How much frustration a ferromagnet on the J₁–J₂–J₃ simple cubic lattice survives, J = (−1, −1, J₃)

Spins 1/2 sit on the infinite J₁–J₂–J₃ simple cubic lattice. Its 3D cell has one site (A), and A(1,0,0) is A shifted by (1,0,0) cells. Each cell's 13 bonds form three symmetry classes:
class 1, J₁ = −1: A–A(1,0,0), A–A(0,1,0), A–A(0,0,1) (first neighbours, making a connected net)
class 2, J₂ = −1: A–A(1,1,0), A–A(1,−1,0), A–A(1,0,1), A–A(1,0,−1), A–A(0,1,1), A–A(0,1,−1) (second neighbours, making separate nets)
class 3, J₃ > 0: A–A(1,1,1), A–A(1,1,−1), A–A(1,−1,1), A–A(1,−1,−1) (third neighbours, making separate nets)
H = Σ J Sᵢ·Sⱼ counts each bond once, with ħ = 1. Bound J₃*, the largest J₃ at which the fully polarized state is a ground state.

Bounds are rounded outwards (lower ones down, upper ones up), and a tiny safety margin can shift even round values. Gaps and percentages come from the printed bounds.

Let p₁, p₂, p₃ average the singlet projector Π = 1/4 − S·S by class. A cell's energy exceeds the polarized state's by 3p₁ + 6p₂ − 4J₃p₃. Three spins obey aΠ₁₂ + bΠ₂₃ ≥ Π₁₃/(1/a + 1/b) for a, b > 0, like conductances in series. The path A–A(1,1,0)–A(1,1,1) spans a class-3 bond. Sharing each ferromagnetic coupling among that path's symmetry copies gives 3/4 to its one class-1 bond and 3/2 to its one class-2 bond. So J₃* ≥ 1/(4/3 + 2/3) = 1/2.

To test a magnon, tilt the spins by small angles proportional to u = 1 on A, changing sign with each step along the first, second or third axis. A bond's Π is then proportional to (Δu)², and by class Σ(Δu)² is 3 × 2² = 12, 0 and 4 × 2² = 16. So J₃* ≤ 12/16 = 3/4 = 0.75.

Each of these optimized states lies below the polarized one for J₃ over its entry, by interval arithmetic.
state | J₃* ≤
two unentangled spins, repeated by (1,1,0) (1,0,1) (0,1,1), with p₃ = 0.50 | 0.751
one 16-site cluster, repeated by (2,2,0) (2,−1,1) (1,−1,−2), with p₃ = 0.51 | 0.739
one 14-site cluster joined by three 4-site and one 2-site gate, repeated by (2,−1,1) (1,2,−1) (1,−1,−2), with p₃ = 0.52 | 0.733
A search for compact bound states of two, three or four magnons found none that beats one magnon.

Spread the coefficients of 3p₁ + 6p₂ − 4J₃p₃ over a cluster to make an operator W, perhaps with added terms whose weights cancel over equivalent places. If W ≥ 0, then summing its symmetry copies shows that no state lies below the polarized one, so J₃* ≥ J₃. Here are six of 50 clusters tried with tuned weights, each the best trade-off of bound and simplicity in its size range, except III, picked as a weaker contrast:
I, a triangle with two of its 48 neighbours: A, A(0,0,−1), A(1,1,0), A(1,1,−1), A(0,0,1)
II, a class-2 bond with six of its 40 neighbours: A, A(1,1,0), A(−1,−1,0), A(2,2,0), A(0,0,1), A(0,0,−1), A(1,1,1), A(1,1,−1)
III, an 8-site simplex: A, A(1,0,0), A(0,−1,0), A(0,0,−1), A(1,−1,0), A(1,0,−1), A(0,−1,−1), A(1,−1,−1)
IV, a class-2 bond with eight of its 40 neighbours: A, A(1,1,0), A(1,0,0), A(0,1,0), A(−1,−1,0), A(2,2,0), A(0,0,1), A(0,0,−1), A(1,1,1), A(1,1,−1)
V, a class-2 square with nine of its 59 neighbours: A, A(1,1,0), A(2,0,0), A(1,−1,0), A(1,0,0), A(0,0,1), A(0,0,−1), A(2,0,1), A(2,0,−1), A(1,1,1), A(1,1,−1), A(1,−1,1), A(1,−1,−1)
VI, a class-2 square with eleven of its 59 neighbours: A, A(1,1,0), A(2,0,0), A(1,−1,0), A(1,0,0), A(1,0,1), A(1,0,−1), A(0,0,1), A(0,0,−1), A(2,0,1), A(2,0,−1), A(1,1,1), A(1,1,−1), A(1,−1,1), A(1,−1,−1)
The table has the best J₃ at which a search by Newton's method certified each, to 0.001, with the number of free weights in brackets.
cluster | sites | equal weights | tuned weights | added pair terms | added four-site terms | gap relative to 0.733 | seconds
I | 5 | 0.554 | 0.567 (5) | none free | 0.567 (6) | 23% | 0.1
II | 8 | 0.534 | 0.613 (3) | none free | 0.613 (6) | 16% | 0.8
III | 8 | 0.513 | none free | none free | none free | 30% | 0.3
IV | 10 | 0.297 | 0.625 (6) | none free | 0.629 (14) | 14% | 2
V | 13 | 0.624 | 0.653 (3) | 0.655 (5) | not run | 11% | 2
VI | 15 | 0.546 | 0.657 (6) | 0.665 (10) | not run | 9.3% | 16

At J₃ = 0.65, number the sites of V from 1 to 13 and share out these weights evenly:
Π, class 1, total 3: 0.3 over 1–5, 2–5, 3–5, 4–5; 2.7 over 1–6, 1–7, 2–10, 2–11, 3–8, 3–9, 4–12, 4–13
Π, class 2, total 6: 4.7 over 1–2, 1–4, 2–3, 3–4; 0.9 over 5–6, 5–7, 5–8, 5–9, 5–10, 5–11, 5–12, 5–13; 0.4 over 6–10, 6–12, 7–11, 7–13, 8–10, 8–12, 9–11, 9–13
Π, class 3, total −2.6: −2.6 over 1–10, 1–11, 1–12, 1–13, 2–6, 2–7, 2–8, 2–9, 3–10, 3–11, 3–12, 3–13, 4–6, 4–7, 4–8, 4–9
Interval Cholesky factorization proves W ≥ 0.0074 outside the polarized multiplet, where it vanishes, so J₃* ≥ 0.65. The table's 0.653 comes from a separate certificate at that J₃, with the weights tuned to seven decimals.

The best lower bound is the table's entry for VI with added pair terms, whose certificate isn't printed. So 0.665 ≤ J₃* ≤ 0.733. Cluster VI closes 71% of the distance from 0.5 to 0.733. The softest single magnon found would put the threshold at 0.750, which the state of one 14-site cluster joined by three 4-site and one 2-site gate proves too high by at least 0.017.